Energy bounds for the spin-½ XXZ chain with bronze-mean bonds

An infinite chain has spins Sₙ of length ½ (ħ = 1). A bond of type A adds −0.5 (SˣₙSˣₙ₊₁ + SʸₙSʸₙ₊₁) − 0.25 SᶻₙSᶻₙ₊₁ to H, and one of type B adds SˣₙSˣₙ₊₁ + SʸₙSʸₙ₊₁ + 0.5 SᶻₙSᶻₙ₊₁. The letters are those of the infinite word that A → AAAB, B → A generates. Bound the ground-state energy per site, e.

Bounds are rounded outwards (lower ones down, upper ones up). Gaps come from the printed bounds.

The word begins AAABAAABAAABAAAABAAABAAA. The letter counts transform by [[3, 1], [1, 0]], with leading eigenvalue (3 + √13)/2, so A and B have frequencies (1 + √13)/6 and (5 − √13)/6. Counting longer words in the substituted ones gives theirs likewise. Share each term equally among the windows of three spins that hold it. H is the sum of the windows' operators, so e is at least the mean of their lowest levels.

bonds | frequency | operator | lowest level
AA | (−2 + √13)/3 | −0.25 (Sˣ₁Sˣ₂ + Sʸ₁Sʸ₂) − 0.125 Sᶻ₁Sᶻ₂ − 0.25 (Sˣ₂Sˣ₃ + Sʸ₂Sʸ₃) − 0.125 Sᶻ₂Sᶻ₃ | (1 − √33)/32 ≈ −0.1483
AB | (5 − √13)/6 | −0.25 (Sˣ₁Sˣ₂ + Sʸ₁Sʸ₂) − 0.125 Sᶻ₁Sᶻ₂ + 0.5 (Sˣ₂Sˣ₃ + Sʸ₂Sʸ₃) + 0.25 Sᶻ₂Sᶻ₃ | −0.3312
BA | (5 − √13)/6 | 0.5 (Sˣ₁Sˣ₂ + Sʸ₁Sʸ₂) + 0.25 Sᶻ₁Sᶻ₂ − 0.25 (Sˣ₂Sˣ₃ + Sʸ₂Sʸ₃) − 0.125 Sᶻ₂Sᶻ₃ | −0.3312

So e ≥ −0.2334.

On four spins equal shares give −0.2350. Shares may depend on the word, if they still add up along the chain. These optimized and rounded ones do better:

bonds | frequency | operator | lowest level
AAA | (−3 + √13)/2 | −0.05 (Sˣ₁Sˣ₂ + Sʸ₁Sʸ₂) − 0.4 (Sˣ₂Sˣ₃ + Sʸ₂Sʸ₃) − 0.25 Sᶻ₂Sᶻ₃ − 0.05 (Sˣ₃Sˣ₄ + Sʸ₃Sʸ₄) | −0.15196
AAB | (5 − √13)/6 | −0.05 (Sˣ₁Sˣ₂ + Sʸ₁Sʸ₂) − 0.25 (Sˣ₂Sˣ₃ + Sʸ₂Sʸ₃) − 0.15 Sᶻ₂Sᶻ₃ + 0.35 (Sˣ₃Sˣ₄ + Sʸ₃Sʸ₄) + 0.05 Sᶻ₃Sᶻ₄ | −0.23974
ABA | (5 − √13)/6 | −0.2 (Sˣ₁Sˣ₂ + Sʸ₁Sʸ₂) − 0.1 Sᶻ₁Sᶻ₂ + 0.3 (Sˣ₂Sˣ₃ + Sʸ₂Sʸ₃) + 0.4 Sᶻ₂Sᶻ₃ − 0.2 (Sˣ₃Sˣ₄ + Sʸ₃Sʸ₄) − 0.1 Sᶻ₃Sᶻ₄ | −0.29503
BAA | (5 − √13)/6 | 0.35 (Sˣ₁Sˣ₂ + Sʸ₁Sʸ₂) + 0.05 Sᶻ₁Sᶻ₂ − 0.25 (Sˣ₂Sˣ₃ + Sʸ₂Sʸ₃) − 0.15 Sᶻ₂Sᶻ₃ − 0.05 (Sˣ₃Sˣ₄ + Sʸ₃Sʸ₄) | −0.23974

So e ≥ −0.2261.

On five spins equal shares give −0.2249. These optimized and rounded ones do better:

bonds | frequency | operator | lowest level
AAAA | (−7 + 2√13)/3 | −0.24 (Sˣ₂Sˣ₃ + Sʸ₂Sʸ₃) − 0.12 Sᶻ₂Sᶻ₃ − 0.26 (Sˣ₃Sˣ₄ + Sʸ₃Sʸ₄) − 0.12 Sᶻ₃Sᶻ₄ − 0.01 Sᶻ₄Sᶻ₅ | −0.1504
AAAB | (5 − √13)/6 | 0 | 0
AABA | (5 − √13)/6 | −0.24 (Sˣ₁Sˣ₂ + Sʸ₁Sʸ₂) − 0.12 Sᶻ₁Sᶻ₂ − 0.28 (Sˣ₂Sˣ₃ + Sʸ₂Sʸ₃) − 0.14 Sᶻ₂Sᶻ₃ + 0.5 (Sˣ₃Sˣ₄ + Sʸ₃Sʸ₄) + 0.24 Sᶻ₃Sᶻ₄ − 0.22 (Sˣ₄Sˣ₅ + Sʸ₄Sʸ₅) − 0.11 Sᶻ₄Sᶻ₅ | −0.4406
ABAA | (5 − √13)/6 | −0.22 (Sˣ₁Sˣ₂ + Sʸ₁Sʸ₂) − 0.1 Sᶻ₁Sᶻ₂ + 0.5 (Sˣ₂Sˣ₃ + Sʸ₂Sʸ₃) + 0.26 Sᶻ₂Sᶻ₃ − 0.28 (Sˣ₃Sˣ₄ + Sʸ₃Sʸ₄) − 0.14 Sᶻ₃Sᶻ₄ − 0.24 (Sˣ₄Sˣ₅ + Sʸ₄Sʸ₅) − 0.13 Sᶻ₄Sᶻ₅ | −0.4430
BAAA | (5 − √13)/6 | −0.02 (Sˣ₃Sˣ₄ + Sʸ₃Sʸ₄) − 0.01 Sᶻ₄Sᶻ₅ | −√17/400 ≈ −0.0103

So e ≥ −0.2184.

From above, cut the chain into blocks in symmetrized ground states, so that cut bonds average to zero. For example, open blocks have ground energies −0.188 for A, −0.625 for B, −0.455 for AAA, −0.845 for AAB and −0.750 for ABA. Optimized cuts give e ≤ −0.188 for blocks of up to 2 spins, −0.201 for 4, −0.2059 for 6, −0.2077 for 8, −0.2088 for 10, −0.2097 for 12 and −0.2102 for 14. With up to six, the main blocks are AABAA (28% of the spins), BAAAB (28%) and BAAA (18%). After 6 substitutions A and B become blocks of 1549 and 469 spins that tile the chain with the frequencies of A and B. On them, matrix-product states of bond dimension 16 have energies of at most −330.69 and −99.70, so the mean energy over the mean length gives e ≤ −0.2134.

In the optimized lower bounds below, each window may pass to the next any operator on their common spins, which can beat the shares printed above. A gap is the distance to −0.2134, as a fraction of |e| ≈ 0.2134.

spins | words | equal shares | gap | optimized | gap | time
3 | 3 | −0.2334 | 9.4% | −0.2334 | 9.4% | 0.1 s
4 | 4 | −0.2350 | 10% | −0.226 | 5.9% | 0.2 s
5 | 5 | −0.2249 | 5.4% | −0.2178 | 2.1% | 0.5 s
6 | 6 | −0.226 | 5.9% | −0.2172 | 1.8% | 1 s
7 | 7 | −0.2216 | 3.8% | −0.2158 | 1.1% | 8 s

Hence −0.2158 ≤ e ≤ −0.2134. The lower bound comes from the optimized windows of seven spins in this table, by a separate certificate that is not printed.